Ground-state bootstrap of coupled anharmonic modes

On the whole of ℝ², with ħ = 1, H = ½(p_x² + p_y²) + V and
  V = 0.5x² + x⁴ + 0.5y² + 0.25y⁴ − 0.5x³y − 0.5xy².
Bound the ground energy E₀ on both sides.

Bounds, including derived ones, are rounded outwards (lower ones down, upper ones up). Widths, growth factors and percentages come from the printed numbers, and keep two significant digits.

The partial derivatives of V are
  V_x = 4x³ − 1.5x²y − 0.5y² + x
  V_y = −0.5x³ + y³ − xy + y
Stationarity, ⟨[H, O]⟩ = 0, gives
  O = xp_x: ⟨p_x²⟩ = 4⟨x⁴⟩ − 1.5⟨x³y⟩ − 0.5⟨xy²⟩ + ⟨x²⟩
  O = yp_y: ⟨p_y²⟩ = −0.5⟨x³y⟩ + ⟨y⁴⟩ − ⟨xy²⟩ + ⟨y²⟩
  O = p_x: 4⟨x³⟩ − 1.5⟨x²y⟩ − 0.5⟨y²⟩ + ⟨x⟩ = 0
  O = p_y: −0.5⟨x³⟩ + ⟨y³⟩ − ⟨xy⟩ + ⟨y⟩ = 0
So E₀ = ⟨ε⟩, with ε = 3x⁴ − 1.5x³y + 0.75y⁴ − 1.25xy² + x² + y².

Every state has ⟨O†O⟩ ≥ 0, and the ground state also has ⟨O†[H, O]⟩ ≥ 0, as O cannot lower its energy. For O = ∂_x + W, with a polynomial W, these are ⟨P⟩ ≥ 0 and ⟨N⟩ ≥ 0, where
  P = xV_x + W² − W_x, N = ½V_xx − 2WV_x + 0.5|∇W|², and likewise in the other variables.

From below:
  O = ∂_x + 1.5x − 0.1y + 0.1x² − 0.3y²: P₁ = 4.01x⁴ − 1.5x³y − 0.06x²y² + 0.09y⁴ + 0.3x³ − 0.02x²y − 1.4xy² + 0.06y³ + 3.25x² − 0.3xy + 0.01y² − 0.2x − 1.5
  O = ∂_y − 0.1x + 1.1y: P₂ = −0.5x³y + y⁴ − xy² + 0.01x² − 0.22xy + 2.21y² − 1.1
  ε − 0.5P₁ − 0.5P₂ = 0.995x⁴ − 0.5x³y + 0.03x²y² + 0.205y⁴ − 0.15x³ + 0.01x²y − 0.05xy² − 0.03y³ − 0.63x² + 0.26xy − 0.11y² + 0.1x + 1.3
This equals 1.12 + vᵀGv, where the positive pivots of G's Gaussian elimination show that it is a sum of squares:
  v = (y², xy, x², y, x, 1), G = [0.205, 0, −0.06, −0.015, −0.032, −0.071; 0, 0.15, −0.25, 0.007, 0.007, 0.11; −0.06, −0.25, 0.995, −0.002, −0.075, −0.34; −0.015, 0.007, −0.002, 0.032, 0.02, 0; −0.032, 0.007, −0.075, 0.02, 0.05, 0.05; −0.071, 0.11, −0.34, 0, 0.05, 0.18], pivots ≈ 0.21, 0.15, 0.56, 0.031, 0.025, 0.0059
Hence E₀ ≥ 1.12.

From above:
  O = ∂_x + 2.7x: N₃ = −21.6x⁴ + 8.1x³y + 2.7xy² + 0.6x² − 1.5xy + 4.145
  O = ∂_y + 1.7y: N₄ = 1.7x³y − 3.4y⁴ + 3.4xy² − 1.9y² − 0.5x + 1.945
  −ε − 0.2N₃ − 0.33N₄ + 0.03V_x + 0.02V_y = 1.32x⁴ − 0.681x³y + 0.372y⁴ + 0.11x³ − 0.045x²y − 0.412xy² + 0.02y³ − 1.12x² + 0.28xy − 0.388y² + 0.195x + 0.02y − 1.47085
This equals −1.93 + vᵀGv:
  v = (y², xy, x², y, x, 1), G = [0.372, 0, −0.06, 0.01, −0.197, −0.204; 0, 0.12, −0.3405, −0.009, −0.0005, 0.156; −0.06, −0.3405, 1.32, −0.022, 0.055, −0.619; 0.01, −0.009, −0.022, 0.02, −0.016, 0.01; −0.197, −0.0005, 0.055, −0.016, 0.118, 0.0975; −0.204, 0.156, −0.619, 0.01, 0.0975, 0.45915], pivots ≈ 0.37, 0.12, 0.34, 0.013, 0.0075, 0.016
Hence E₀ ≤ 1.93.

Give weight 1 to x and y and weight 2 to each momentum. Both conditions, for all O up to a total weight, and stationarity, for products of two such O, form a semidefinite program in the moments. Its least and greatest ⟨H⟩ bound E₀, and its duals are checked exactly. The width between the bounds is relative to the zero-point energy, E₀ − min V ≈ 1.41.

constraints | free moments | lower | upper | width | seconds
⟨V⟩ with position moments only | 14 | −0.0001 | none | — | 0.02
weight 2, without ⟨O†[H, O]⟩ ≥ 0 | 11 | 1.18 | none | — | 0.03
weight 2 (8 operators) | 17 | 1.18 | 1.85 | 0.48 | 0.04
weight 3 (16 operators) | 35 | 1.4107 | 1.434 | 0.017 | 0.1
weight 4 (30 operators) | 52 | 1.4126305 | 1.41291 | 2.0×10⁻⁴ | 0.5
weight 5 (50 operators) | 85 | 1.41263960 | 1.41263988 | 2.0×10⁻⁷ | 3

Trial states give E₀ ≤ 1.4205 (Hartree product) and E₀ ≤ 1.41263963 (44 oscillator states a variable). The bootstrap's upper bound passes the first at weight 4.

With constraints left out at weight 4, each bound's distance from the opposite end of the best interval, [1.41263960, 1.41263963], grows by the factor in brackets:

restriction | lower | upper
momenta appear in no product | 1.4068 (×640) | 1.80 (×1400)
no product of two momenta | 1.412581 (×6.4) | 1.41295 (×1.1)
no O above weight 2 mixes variables | 1.41171 (×100) | 1.4178 (×19)
⟨O†O⟩ only without momenta | 1.23 (×20000) | 1.459 (×170)
no O of weight 4 acts on y | 1.41220 (×48) | 1.4186 (×22)

The same constraints bound other means. The further columns are uncertified.

mean of | certified at weight 4 | a loose optimum at weight 2, without ⟨O†[H, O]⟩ ≥ 0 | Hartree product state
x | [0.05082, 0.05108] | 0.046 | 0.048
y | [0.01852, 0.01867] | 0.019 | 0.0086
x² | [0.26284, 0.26325] | 0.33 | 0.26
y² | [0.36474, 0.36501] | 0.43 | 0.36
xy | [0.02251, 0.02264] | 0.021 | 0.00042
x⁴ | [0.19106, 0.19125] | 0.12 | 0.18
p_x² | [0.98136, 0.98177] | 0.75 | 0.99

The covariance of x and y is in [0.02155, 0.02170], so they are correlated. The variance of x is at least 0.26, so the dipole sum rule makes its polarizability at least 4 × 0.26² ≥ 0.270. A Gaussian with variances 0.25 and 0.35, centred at (0.04, 0.01), gives E₀ ≤ 1.4327, above the best upper bound by 1.4% of the zero-point energy.